Handy–Bessis bounds for the triple well 0.5x¹² − x¹⁰ + 0.25x²

A particle on the whole line has H = ½p² + V, with V = 0.5x¹² − x¹⁰ + 0.25x² and ħ = m = 1. V has local minima of −1.73 at x ≈ ±1.29; a local minimum of 0 at x = 0; local maxima of 0.102 at x ≈ ±0.720. Bound the lowest level, E₀.

Bounds, including derived ones, are rounded outwards (lower ones down, upper ones up). Widths come from the printed numbers.

The lowest state has no node, so μₜ = ∫xᵗψ dx are the moments of a positive measure. For a test function h, (H − E)h = R with
  R = −0.5h″ + (0.5x¹² − x¹⁰ + 0.25x² − E)h.
At E = E₀, ∫Rψ dx = 0. Taking h = xᵗ for even t gives
  0.5μₜ₊₁₂ − μₜ₊₁₀ + 0.25μₜ₊₂ − Eμₜ − 0.5t(t − 1)μₜ₋₂ = 0
With μ₀ = 1, in terms of E, μ₂, μ₄, μ₆, μ₈ and μ₁₀,
  μ₁₂ = 2E − 0.5μ₂ + 2μ₁₀
  μ₁₄ = 2 + 4E − μ₂ + 2Eμ₂ − 0.5μ₄ + 4μ₁₀
  μ₁₆ = 4 + 8E + 10μ₂ + 4Eμ₂ − μ₄ + 2Eμ₄ − 0.5μ₆ + 8μ₁₀
  μ₁₈ = 8 + 16E + 20μ₂ + 8Eμ₂ + 28μ₄ + 4Eμ₄ − μ₆ + 2Eμ₆ − 0.5μ₈ + 16μ₁₀
  μ₂₀ = 16 + 32E + 40μ₂ + 16Eμ₂ + 56μ₄ + 8Eμ₄ + 54μ₆ + 4Eμ₆ − μ₈ + 2Eμ₈ + 31.5μ₁₀

Their Hankel matrix must be positive. For instance,
  μ₈μ₁₂ − μ₁₀² = 2Eμ₈ − μ₁₀² + 2μ₁₀μ₈ − 0.5μ₂μ₈ ≥ 0
  μ₁₀μ₁₄ − μ₁₂² = −4E² + 2μ₁₀ − 4Eμ₁₀ + 2Eμ₂ + μ₁₀μ₂ + 2Eμ₁₀μ₂ − 0.5μ₁₀μ₄ − 0.25μ₂² ≥ 0
Where that fails, some h has R > 0, which the integral above forbids at E₀. At E = 0.1,
  h = x⁸ − 5x⁶ + 5x⁴ − 6x² + 30
  h″ = 56x⁶ − 150x⁴ + 60x² − 12
  R = 0.5x²⁰ − 3.5x¹⁸ + 7.5x¹⁶ − 8x¹⁴ + 21x¹² − 29.75x¹⁰ − 1.35x⁸ − 26.25x⁶ + 73x⁴ − 21.9x² + 3
R is positive, with minimum 0.64 at x ≈ ±1.27. As h > 0 too, the local energy E + R/h exceeds E, and E₀ > 0.1 (Barta).
At E = 0.7,
  h = x⁶ − 20x⁴ + 150x² − 240
  h″ = 30x⁴ − 240x² + 300
  R = 0.5x¹⁸ − 11x¹⁶ + 95x¹⁴ − 270x¹² + 240x¹⁰ + 0.25x⁸ − 5.7x⁶ + 36.5x⁴ − 45x² + 18
R is positive, with minimum 7.0 at x ≈ ±0.639. Here h changes sign at x ≈ ±1.47. Kept only where h < 0, so that hR < 0, the test function is a trial state of energy below E, so E₀ < 0.7.
The table has the best bounds found as more moments are used, each with an exactly checked h. Diagonalization guides the search for E. The interval's width is relative to the first excitation energy, E₁ − E₀ ≈ 1.19.

moments up to | largest parity block | E₀ | width | seconds
x¹² | 4 | ≥ −1.74 | — | 0.03
x¹⁴ | 4 | ≥ −1.74 | — | 0.04
x¹⁶ | 5 | ≥ −1.58 | — | 0.04
x²⁰ | 6 | [0.20, 0.62] | 0.35 | 0.05
x²⁴ | 7 | [0.30, 0.46] | 0.13 | 0.05
x²⁸ | 8 | [0.378, 0.427] | 0.041 | 0.06
x³² | 9 | [0.395, 0.409] | 0.012 | 0.08
x⁴⁰ | 11 | [0.40132, 0.4024] | 9.1×10⁻⁴ | 0.1

Any positive factor may multiply both the measure and the test function, which changes the recursion. With moments up to x²⁴, and factors scaled to the diagonalized state's size:

factor | E₀ | width
exp(−0.3x²) | [0.31, 0.49] | 0.15
exp(−0.6x²) | [0.34, 0.52] | 0.15
exp(−1.6x²) | [0.22, 0.52] | 0.25
exp(−0.14x⁴) | [0.361, 0.49] | 0.11
exp(−0.3x⁴) | [0.370, 0.48] | 0.092
exp(−x⁴) | [0.363, 0.56] | 0.17

With the factor exp(−0.3x⁴),
  R = −0.5h″ + 1.2x³h′ + (0.5x¹² − x¹⁰ − 0.72x⁶ + 2.05x² − E)h
  0.5μₜ₊₁₂ − μₜ₊₁₀ − 0.72μₜ₊₆ + 0.05(24t + 41)μₜ₊₂ − Eμₜ − 0.5t(t − 1)μₜ₋₂ = 0
At E = 0.2,
  h = x¹⁰ − 8x⁸ + 13x⁶ + 16x⁴ − 17x² + 77
  h′ = 10x⁹ − 64x⁷ + 78x⁵ + 64x³ − 34x
  h″ = 90x⁸ − 448x⁶ + 390x⁴ + 192x² − 34
  R = 0.5x²² − 5x²⁰ + 14.5x¹⁸ − 5.72x¹⁶ − 18.74x¹⁴ + 60.19x¹² − 181.92x¹⁰ + 89.09x⁸ + 275.56x⁶ − 273.85x⁴ + 65.25x² + 1.6
R is positive, with minimum 0.82 at x ≈ ±0.725. Also h > 0, so E₀ > 0.2.
At E = 0.6,
  h = x⁶ − 3.3x⁴ + 5x² − 9
  h′ = 6x⁵ − 13.2x³ + 10x
  h″ = 30x⁴ − 39.6x² + 10
  R = 0.5x¹⁸ − 2.65x¹⁶ + 5.8x¹⁴ − 10.22x¹² + 11.376x¹⁰ + 5.65x⁸ − 16.725x⁶ + 9.23x⁴ − 1.65x² + 0.4
R is positive, with minimum 0.31 at x ≈ ±0.367. Here h changes sign at x ≈ ±1.64, so E₀ < 0.6.

moments up to | E₀ with this factor | width | seconds
x¹² | ≥ −2.41 | — | 0.04
x¹⁴ | [−0.55, 1.09] | 1.4 | 0.04
x¹⁶ | [0.04, 1.09] | 0.88 | 0.04
x²⁰ | [0.06, 0.48] | 0.35 | 0.05
x²⁴ | [0.370, 0.48] | 0.092 | 0.06
x²⁸ | [0.389, 0.415] | 0.022 | 0.07
x³² | [0.3969, 0.4041] | 0.0061 | 0.08
x⁴⁰ | [0.40129, 0.40170] | 3.4×10⁻⁴ | 0.1

Together, these bounds put E₀ in [0.40132, 0.40170]. E₀ is concave in the coefficient of x¹² in V, with slope ⟨x¹²⟩. The same method gives E₀ ≥ 0.39324 at 0.496 and E₀ ≥ 0.40895 at 0.504. The chords to E₀ ≤ 0.40170 at 0.5 put ⟨x¹²⟩ in [1.81, 2.12], and diagonalization gives 1.96.

Perturbation theory about the oscillator 5.12x², whose lowest state is exp(−1.6x²), multiplies that state by 1 + h₁ + h₂ + …, with
  h₁ = (24910184451x² + 425250000x⁴ + 362880000x⁶ + 248832000x⁸ + 141557760x¹⁰ − 419430400x¹²)/32212254720
Its partial sums, of the terms as rounded, compare with the best bounds on E₀ as follows.

order | energy term | sum | (sum − nearer bound)/(E₁ − E₀)
0 and 1 | ≈ 0.8267 | 0.8267 | 0.36
2 | ≈ −0.3412 | 0.4855 | 0.070
3 | ≈ 29.4606 | 29.9461 | 25

Let E* be the lowest level for odd states. With test functions x exp(−0.3x⁴) h,
  R = −0.5h″ + (1.2x³ − x⁻¹)h′ + (0.5x¹² − x¹⁰ − 0.72x⁶ + 3.25x² − E)h
  0.5μₜ₊₁₂ − μₜ₊₁₀ − 0.72μₜ₊₆ + 0.05(24t + 65)μₜ₊₂ − Eμₜ − 0.5t(t + 1)μₜ₋₂ = 0
  μ₁₂ = 2E − 6.5μ₂ + 1.44μ₆ + 2μ₁₀
  μ₁₄ = 6 + 4E − 13μ₂ + 2Eμ₂ − 11.3μ₄ + 2.88μ₆ + 1.44μ₈ + 4μ₁₀
  μ₁₆ = 12 + 8E − 6μ₂ + 4Eμ₂ − 22.6μ₄ + 2Eμ₄ − 10.34μ₆ + 2.88μ₈ + 9.44μ₁₀
At E = 1.3,
  h = x¹⁰ − 6x⁸ + 7x⁶ + 9x⁴ − 20x² + 40
  h′ = 10x⁹ − 48x⁷ + 42x⁵ + 36x³ − 40x
  h″ = 90x⁸ − 336x⁶ + 210x⁴ + 108x² − 40
  R = 0.5x²² − 4x²⁰ + 9.5x¹⁸ − 3.22x¹⁶ − 14.68x¹⁴ + 50.21x¹² − 124.88x¹⁰ + 40.35x⁸ + 250.55x⁶ − 271.7x⁴ + 66x² + 8
R is positive, with minimum 0.50 at x ≈ ±0.839. Also h > 0, so E* > 1.3.
At E = 2,
  h = x⁶ − 3.5x⁴ + 5.4x² − 8.6
  h′ = 6x⁵ − 14x³ + 10.8x
  h″ = 30x⁴ − 42x² + 10.8
  R = 0.5x¹⁸ − 2.75x¹⁶ + 6.2x¹⁴ − 10.42x¹² + 11.12x¹⁰ + 6.562x⁸ − 23.983x⁶ + 16.51x⁴ − 3.75x² + 1
R is positive, with minimum 0.73 at x ≈ ±0.417. Here h changes sign at x ≈ ±1.64, so E* < 2.
Moments up to x⁴⁰ put E* in [1.5921, 1.59300], and E* − E₀ in [1.19040, 1.19168].